Ising model on the triangular lattice, with J₁, J₂, J₃, J₅, J₆ and J₇

The infinite triangular lattice consists of the integer points (x, y), with metric R² = x² + xy + y². Each site has a spin σ = ±1, and H = Σ J σᵢσⱼ, counting each pair once, with couplings labelled by symmetry class.

class | R² | example | pairs per site
1 | 1 | (0,0) to (1,0) | 3
2 | 3 | (0,0) to (1,1) | 3
3 | 4 | (0,0) to (2,0) | 3
5 | 9 | (0,0) to (3,0) | 3
6 | 12 | (0,0) to (2,2) | 3
7 | 13 | (0,0) to (3,1) | 6

Bound the ground-state energy per site, E₀, for (J₁, J₂, J₃, J₅, J₆, J₇) = (−6, −2, 1, −1, 1, 1), (4, 1, 1, 1, 1, 1), (4, 2, 3, −4, −1, 2) and (−5, 5, 3, 4, −2, 2).

With spatial averages C = ⟨σᵢσⱼ⟩, the energy per site is E = 3J₁C₁ + 3J₂C₂ + 3J₃C₃ + 3J₅C₅ + 3J₆C₆ + 6J₇C₇. An inequality that holds in every state of a small cluster can be averaged over all the cluster's symmetry images. That makes it a linear constraint on these moments in any configuration, periodic or not. Below, a, b, c, … are the values on a cluster's sites, in order, and brackets give the classes of their pairs. Each step adds a constraint that the last optimum violates, and minimizes E again. The steps were picked from a wider search, with the final certificate known.

For (−6, −2, 1, −1, 1, 1), E = −18C₁ − 6C₂ + 3C₃ − 3C₅ + 3C₆ + 6C₇. Term by term, E ≥ −39 at the moments (C₁, C₂, C₃, C₅, C₆, C₇) = (1, 1, −1, 1, −1, −1).
On the straight row a (0,0), b (1,0), c (2,0) [ab, bc in class 1; ac in 3], ⟨(a−b+c)²⟩ = 3 − 4C₁ + 2C₃ ≥ 1, as the sum is odd, so L₁ = 1 − 2C₁ + C₃ ≥ 0. It was −2 at the last optimum; now linear programming gives E ≥ −33 at (1, 1, 1, 1, −1, −1).
On the triangle a (0,0), b (0,1), c (3,1) [ab in 1; bc in 5; ac in 7], (a−b+c)² ≥ 1 gives L₂ = 1 − C₁ − C₅ + C₇ ≥ 0. It was −2; now E ≥ −27 at (1, 1, 1, −1, −1, −1).
On (0,0), (1,1), (2,2) [ab, bc in 2; ac in 6], (a−b+c)² ≥ 1 gives L₃ = 1 − 2C₂ + C₆ ≥ 0. It was −2; now E ≥ −21 at (1, 1, 1, −1, 1, −1).
On (0,0), (1,0), (3,0) [ab in 1; bc in 3; ac in 5], (a−b+c)² ≥ 1 gives L₄ = 1 − C₁ − C₃ + C₅ ≥ 0. It was −2; now E ≥ −33/2 at (1/2, 1, 0, −1/2, 1, −1).
On (1,−3), (−3,0), (0,1) [all pairs in class 7], (a+b+c)² ≥ 1 gives L₅ = 1 + 3C₇ ≥ 0. It was −2; now E ≥ −16 at (2/3, 1, 1/3, 0, 1, −1/3).
The certificate is E + 16 = (21/4)L₁ + (21/4)L₂ + 3L₃ + (9/4)L₄ + (1/4)L₅, in which no term is negative. From above, a search of periodic cells suggests σ = −1 only where y ≡ 0, 1, 2, 3 mod 8 (8-site cell). Per cell 4 of 24, 8 of 24, 8 of 24, 12 of 24, 16 of 24 and 32 of 48 pairs are antiparallel, and the moments are (2/3, 1/3, 1/3, 0, −1/3, −1/3), so E₀ = −16.
Relative to the ordering energy (a uniformly random configuration’s energy minus this one’s), 16, the gap went 144%, 106%, 69%, 31%, 3.1%, 0, and dropping one constraint reopens it to 56% (L₁), 44% (L₂), 38% (L₃), 19% (L₄) or 3.1% (L₅). The simpler choice of σ = +1 everywhere has moments (1, 1, 1, 1, 1, 1), so the certificate's nonzero term is L₅ = 4, and it lies (1/4)·4 = 1 above the lower bound.

For (4, 1, 1, 1, 1, 1), E = 12C₁ + 3C₂ + 3C₃ + 3C₅ + 3C₆ + 6C₇. With L₁ to L₅, E ≥ −26 at (−1, −1, −1, −1, −1, −1/3).
On (0,0), (1,0), (0,1) [all pairs in class 1], (a+b+c)² ≥ 1 gives L₆ = 1 + 3C₁ ≥ 0. It was −2; now E ≥ −18 at (−1/3, −1, −1, −1, −1, −1/3).
On (2,−2), (−2,0), (0,2) [all pairs in class 6], (a+b+c)² ≥ 1 gives L₇ = 1 + 3C₆ ≥ 0. It was −2; now E ≥ −16 at (−1/3, −1, −1, −1, −1/3, −1/3).
On (0,0), (3,0), (0,3) [all pairs in class 5], (a+b+c)² ≥ 1 gives L₈ = 1 + 3C₅ ≥ 0. It was −2; now E ≥ −14 at (−1/3, −1, −1, −1/3, −1/3, −1/3).
On (0,0), (2,0), (0,2) [all pairs in class 3], (a+b+c)² ≥ 1 gives L₉ = 1 + 3C₃ ≥ 0. It was −2; now E ≥ −12 at (−1/3, −1, −1/3, −1/3, −1/3, −1/3).
On (2,0), (0,1), (1,2) [all pairs in class 2], (a+b+c)² ≥ 1 gives L₁₀ = 1 + 3C₂ ≥ 0. It was −2; now E ≥ −10 at (−1/3, −1/3, −1/3, −1/3, −1/3, −1/3).
On a (−1,0), b (0,0), c (1,0), d (2,0), e (0,1) [ab, bc, be, cd, ce in 1; ae, de in 2; ac, bd in 3; ad in 5], ⟨(a+b+c+d+e)²⟩ = 5 + 10C₁ + 4C₂ + 4C₃ + 2C₅ ≥ 1, so L₁₁ = 2 + 5C₁ + 2C₂ + 2C₃ + C₅ ≥ 0. It was −4/3; now E ≥ −8 at (−1/3, −1/3, 1/3, −1/3, −1/3, −1/3).
The certificate is E + 8 = 2L₅ + (3/2)L₆ + L₇ + (1/2)L₈ + (3/2)L₁₁. Take σ = −1 only where x − y ≡ 0, 1 mod 4 (4-site cell). Per cell 8 of 12, 4 of 12, 8 of 12, 8 of 12, 8 of 12 and 16 of 24 pairs are antiparallel, and the moments are (−1/3, 1/3, −1/3, −1/3, −1/3, −1/3), so E₀ = −8.
Relative to the ordering energy, 8, the gap went 225%, 125%, 100%, 75%, 50%, 25%, 0, and dropping one constraint reopens it to 50% (L₅), 30% (L₆), 25% (L₇), 13% (L₈) or 25% (L₁₁). The simpler choice of σ = −1 only where y ≡ 0 mod 2 (2-site cell) has moments (−1/3, −1/3, 1, −1/3, 1, −1/3), so the certificate's nonzero terms are L₇ = 4 and L₁₁ = 4/3, and it lies 4 + (3/2)·(4/3) = 6 above the lower bound.

For (4, 2, 3, −4, −1, 2), E = 12C₁ + 6C₂ + 9C₃ − 12C₅ − 3C₆ + 12C₇. With L₁ to L₁₁, E ≥ −28 at (−1/3, −1/3, −1/3, 1, 1, −1/3).
On (−2,0), (1,0), (0,2) [bc in 2; ab in 5; ac in 6], (b+c−a)² ≥ 1 gives L₁₂ = 1 + C₂ − C₅ − C₆ ≥ 0. It was −4/3; now E ≥ −24 at (−1/3, −1/3, −1/3, 1, −1/3, −1/3).
On a (0,0), b (1,0), c (2,0), d (0,1), e (1,1) [ab, ad, bc, bd, be, ce, de in 1; ae, cd in 2; ac in 3], ⟨(a+b+c+d+e)²⟩ = 5 + 14C₁ + 4C₂ + 2C₃ ≥ 1, so L₁₃ = 2 + 7C₁ + 2C₂ + C₃ ≥ 0. It was −4/3; now E ≥ −22 at (−1/3, 1/3, −1/3, 1, 1/3, −1/3).
On a (0,0), b (1,0), c (2,0), d (3,0), e (0,1), f (1,1), g (2,1), k (0,2) [ab, ae, bc, be, bf, cd, cf, cg, dg, ef, ek, fg, fk in 1; af, bg, bk, ce, df, gk in 2; ac, ak, bd, ck, eg in 3; ag, de, dk in a further class 4, with R² = 7; ad in 5], ⟨(2a+b+c−d+e+f+g+k)²⟩ = 11 + 22C₁ + 10C₂ + 10C₃ − 4C₅ ≥ 1, so L₁₄ = 5 + 11C₁ + 5C₂ + 5C₃ − 2C₅ ≥ 0. It was −2/3; now E ≥ −108/5 at (−1/3, 7/15, −1/3, 1, 7/15, −1/3).
On a (2,−1), b (0,0), c (1,0), d (2,0), e (3,0), f (0,1), g (1,1), k (2,1), l (0,2), m (1,2), add these lines, whose means follow the arrows:
  2(ac + ad + cd + cf + cg + dg + dk + fg + fl + gk + gl + gm + km + lm) + bc + bf + de + ek → 32C₁
  2(ag + ck + cl + df + dm + fm + kl) + ab + ae + bg + eg → 18C₂
  5(bl + em) + 2(af + ak + cm + dl + fk) + bd + ce → 22C₃
  −8be → −8C₅
  2(al + am) + bk + ef − 3(bm + el) → 0, in class 4
Over 2¹⁰ states the least sum is −16, so L₁₅ = 8 + 16C₁ + 9C₂ + 11C₃ − 4C₅ ≥ 0. It was −4/5; now E ≥ −64/3 at (−1/3, 5/9, −1/3, 1, 5/9, −1/3).
The certificate is E + 64/3 = 4L₅ + (20/9)L₆ + (16/9)L₉ + 3L₁₂ + (1/3)L₁₅ + (23/3)(1 − C₅). Take σ = +1 only at (0,0), (2,0), (0,1), (1,2), with periods (3,0), (0,3) (9-site 3×3 cell). Per cell 18 of 27, 6 of 27, 18 of 27, 0 of 27, 6 of 27 and 36 of 54 pairs are antiparallel, which matches the optimum, so E₀ = −64/3.
Relative to the ordering energy, 64/3, the gap went 31%, 13%, 3.1%, 1.3%, 0, and dropping one constraint reopens it to 13% (L₅), 4.5% (L₆), 9.1% (L₉), 6.3% (L₁₂) or 1.3% (L₁₅). For general couplings the multipliers are 2J₇ on L₅, (9J₁ − 16J₂ − 16J₆)/9 on L₆, (9J₃ − 11J₂ − 11J₆)/9 on L₉, −3J₆ on L₁₂, (J₂ + J₆)/3 on L₁₅ and (5J₆ − 4J₂ − 9J₅)/3 on (1 − C₅). Varying J₂ alone, the proof holds for 1 ≤ J₂ ≤ 13/4. Below 1 the structure is beaten by σ = +1 only where x − y ≡ 0 mod 3 (3-site √3×√3 cell), with moments (−1/3, 1, −1/3, 1, 1, −1/3).

For (−5, 5, 3, 4, −2, 2), E = −15C₁ + 15C₂ + 9C₃ + 12C₅ − 6C₆ + 12C₇. With L₁ to L₁₅, E ≥ −27 at (1/3, −1/3, −1/3, −1/3, 1, −1/3).
On (4,0), (0,1), (0,2) [bc in 1; ac in 6; ab in 7], (a+b−c)² ≥ 1 gives L₁₆ = 1 − C₁ − C₆ + C₇ ≥ 0. It was −2/3; now E ≥ −23 at (1/3, −1/3, −1/3, −1/3, 1/3, −1/3).
On the centred hexagon a (2,−1), b (0,0), c (3,0), d (1,1), e (−1,2), f (2,2), g (0,3) [ab, ac, ad, bd, be, cd, cf, de, df, dg, eg, fg in 2; ae, af, bc, bg, cg, ef in 5; ag, bf, ce in 6], ⟨(a+b+c+d+e+f+g)²⟩ = 7 + 24C₂ + 12C₅ + 6C₆ ≥ 1, so L₁₇ = 1 + 4C₂ + 2C₅ + C₆ ≥ 0. It was −2/3; now E ≥ −41/2 at (1/3, −1/6, −1/3, −1/3, 1/3, −1/3).
On a (−1,−1), b (0,0), c (2,0), d (1,1), e (0,2), add:
  −(cd + de) → −2C₁
  ab − bd → 0, in class 2
  bc + be + ce → 3C₃
  −ad → −C₆
  ac + ae → 2C₇
Over 2⁵ states the least sum is −2, so L₁₈ = 2 − 2C₁ + 3C₃ − C₆ + 2C₇ ≥ 0. It was −2/3; now E ≥ −19 at (1/3, −1/3, −1/3, −1/3, 1, 1/3).
On a (0,−1), b (1,−1), c (−1,0), d (1,0), e (2,0), f (−1,1), g (0,1), k (2,1), l (0,2), m (1,2), add:
  −3(bd + de + fg + gl) − 4(ab + cf + dg + ek + lm) − 10(ac + km) → −52C₁
  4(af + bc + em + kl) + 3(bg + df + dl + eg) + 2(ad + be + cg + dk + fl + gm) → 40C₂
  −2(ag + bf + cd + dm + el + gk) → −12C₃
  −(al + bm + ce + fk) → −4C₅
  −8(ak + cm) → −16C₆
  8(am + ck) → 16C₇
  ae + bk + cl + fm − 2(bl + ef) → 0, in class 4
Over 2¹⁰ states the least sum is −28, so L₁₉ = 7 − 13C₁ + 10C₂ − 3C₃ − C₅ − 4C₆ + 4C₇ ≥ 0. It was −2; now E ≥ −55/3 at (1/9, −1/3, −1/3, −1/3, 1, 1/9).
The certificate is E + 55/3 = (13/6)L₈ + 4L₁₆ + (35/12)L₁₇ + (10/3)L₁₈ + (1/3)L₁₉ + (1/4)(1 − C₆). Take σ = −1 only where x − y ≡ 0, 1, 2 mod 6 (6-site cell). Per cell 8 of 18, 12 of 18, 12 of 18, 12 of 18, 0 of 18 and 16 of 36 pairs are antiparallel, which matches the optimum, so E₀ = −55/3.
Relative to the ordering energy, 55/3, the gap went 47%, 25%, 12%, 3.6%, 0, and dropping one constraint reopens it to 20% (L₈), 5.8% (L₁₆), 5.8% (L₁₇), 10% (L₁₈) or 3.6% (L₁₉). As C₂ = −1/3 − (1/6)L₈ + (1/4)L₁₇ + (1/4)(1 − C₆), any configuration within ε of E₀ has −1/3 − (1/13)ε ≤ C₂ ≤ −1/3 + ε.

The searches whose results were kept took 0.4 s, with candidate clusters and inequalities already listed.